Five s and d bosons between the U(5), O(6) and SU(3) limits: the lowest L = 0 level

In the interacting boson model of a nucleus, five bosons occupy one s and five d states. With n_d the number of d bosons, d̃_m = (−1)^m d_(−m) and T_k = [d† × d̃] coupled to rank k,
H = 20 n_d − Q·Q − 2 T₃·T₃, Q = d†s + s†d̃ − 0.8 (√7/2) T₂,
in units of the quadrupole strength. Bound E, the lowest energy with angular momentum L = 0.

After allowing for any numerical error, bounds are rounded outwards (lower ones down, upper ones up), and gaps come from the printed numbers. In the pair matrices, diagonal elements are rounded down, and the others away from zero.

Q = 0.2 Q′ + 0.8 Q″ mixes generators of O(6) and SU(3), so Q·Q = 0.2 Q′·Q′ + 0.8 Q″·Q″ − 0.28 T₂·T₂. In the labels σ of O(6) and τ of O(5), Q′·Q′ = σ(σ + 4) − τ(τ + 3), while Q″·Q″ = C/2 − 3L(L + 1)/8 with the SU(3) Casimir C = λ² + μ² + λμ + 3λ + 3μ, and T₂·T₂ = [4n_d(n_d + 5) − 4τ(τ + 3) + L(L + 1)]/14. Also T₃·T₃ = τ(τ + 3)/2 − L(L + 1)/10. So at L = 0, H = f − 0.2 σ(σ + 4) − 0.4 C, with f = 20.4 n_d + 0.08 n_d² − 0.88 τ(τ + 3), and E is at least the sum of the parts' minima. This L allows τ = 0, 3 with n_d = τ, τ + 2, …, and f is least at n_d = 0, τ = 0. With σ ≤ 5 and C ≤ 10·13 (at λ = 10, μ = 0), E ≥ 0 − 9 − 52 ≥ −61.00. The first two parts both conserve τ, and together are tridiagonal in n_d, since σ(σ + 4) = 5·9 − P†P with P = d̃·d̃ − s². At τ = 0 the diagonal is (−5, 35.32, 79.48) and the off-diagonal −0.2·(√200, √168), with no eigenvalue below −5.20. Next, τ = 3 has none below 37.44. So E ≥ −5.20 − 52 ≥ −57.20.

H is also a sum over 10 pairs, once one-body terms are shared among 4 partners. On the pair states (s², d²) of spin 0, (sd, d²) of spin 2 and d² of spin 4, the pair Hamiltonian, rounded so that its lowest eigenvalues can only fall, is [−2.5, −4.4722; −4.4722, 10.9], [0.52, 2.9934; 2.9934, 4.82] and 6.5, with lowest eigenvalues ≥ −3.8555, −1.0156 and 6.5. So E ≥ 10·(−3.8555) ≥ −38.56. Fixing ⟨L·L⟩ = 0 gives −33.94. That optimum is no state, since its unrounded moments give ⟨T₃·T₃⟩ ≈ −0.51.

Squares of one-body operators can't be negative, so they can be subtracted from H first, as can any multiple of L·L, which vanishes in this sector. The best choice, rounded, is O₁†·O₁ + 0.801 L·L, with O₁ = −0.27 d†s + 1.14 s†d̃ + 0.32 (√7/2) T₂. The pair matrices become [−2.6823, −3.0957; −3.0957, 17.0112], [−2.5149, 2.4725; 2.4725, 6.5604] and −3.1528, with lowest eigenvalues ≥ −3.1575, −3.1448 and −3.1528. So E ≥ 10·(−3.1575) ≥ −31.58. Unrounded, the bound is −31.56. Reoptimized, it falls to −32.86 without the squares of rank 2, while any other one kind can be left out to these digits.

The lowest L = 0 states of the three symmetry limits, and diagonalization (30 states), give upper bounds. The relaxations' moments are uncertified.
source | bound on E | ⟨n_d⟩ | ⟨n_d²⟩ | ⟨Q·Q⟩ | ⟨T₃·T₃⟩
U(5) vibrator | ≤ −24.99 | 0 | 0 | 25.00 | 0
O(6) γ-soft rotor | ≤ −15.71 | 1.67 | 4.33 | 49.05 | 0.00
SU(3) rotor | ≤ −3.51 | 2.96 | 10.16 | 57.69 | 2.54
diagonalization | ≤ −31.36 | 0.40 | 0.91 | 39.16 | 0.15
with squares (30 ms) | ≥ −31.56 | 0.43 | 1.04 | 39.84 | 0.16
pairs and L·L (20 ms) | ≥ −33.94 | 0.34 | 1.69 | 41.71 | −0.51
So −31.56 ≤ E ≤ −31.36, with the lower bound from the unrounded squares, which aren't printed. Relative to the quadrupole energy 39.16, the gaps are 76% for the separate Casimirs, 66% for the tridiagonal bound, 6.6% for pairs with ⟨L·L⟩ fixed and 0.51% with squares.

Two lower bounds and the upper bound, for even L up to 8:
L | tridiagonal | with squares | E ≤
0 | −57.20 | −31.56 | −31.36
2 | −38.68 | −26.69 | −20.58
4 | −17.18 | −15.13 | −5.74
6 | 7.28 | 3.84 | 13.41
8 | 34.68 | 30.82 | 36.95
E(2) − E(0) lies between 4.67 and 10.98, and the ratio [E(4) − E(0)]/[E(2) − E(0)] between 1.49 and 5.49.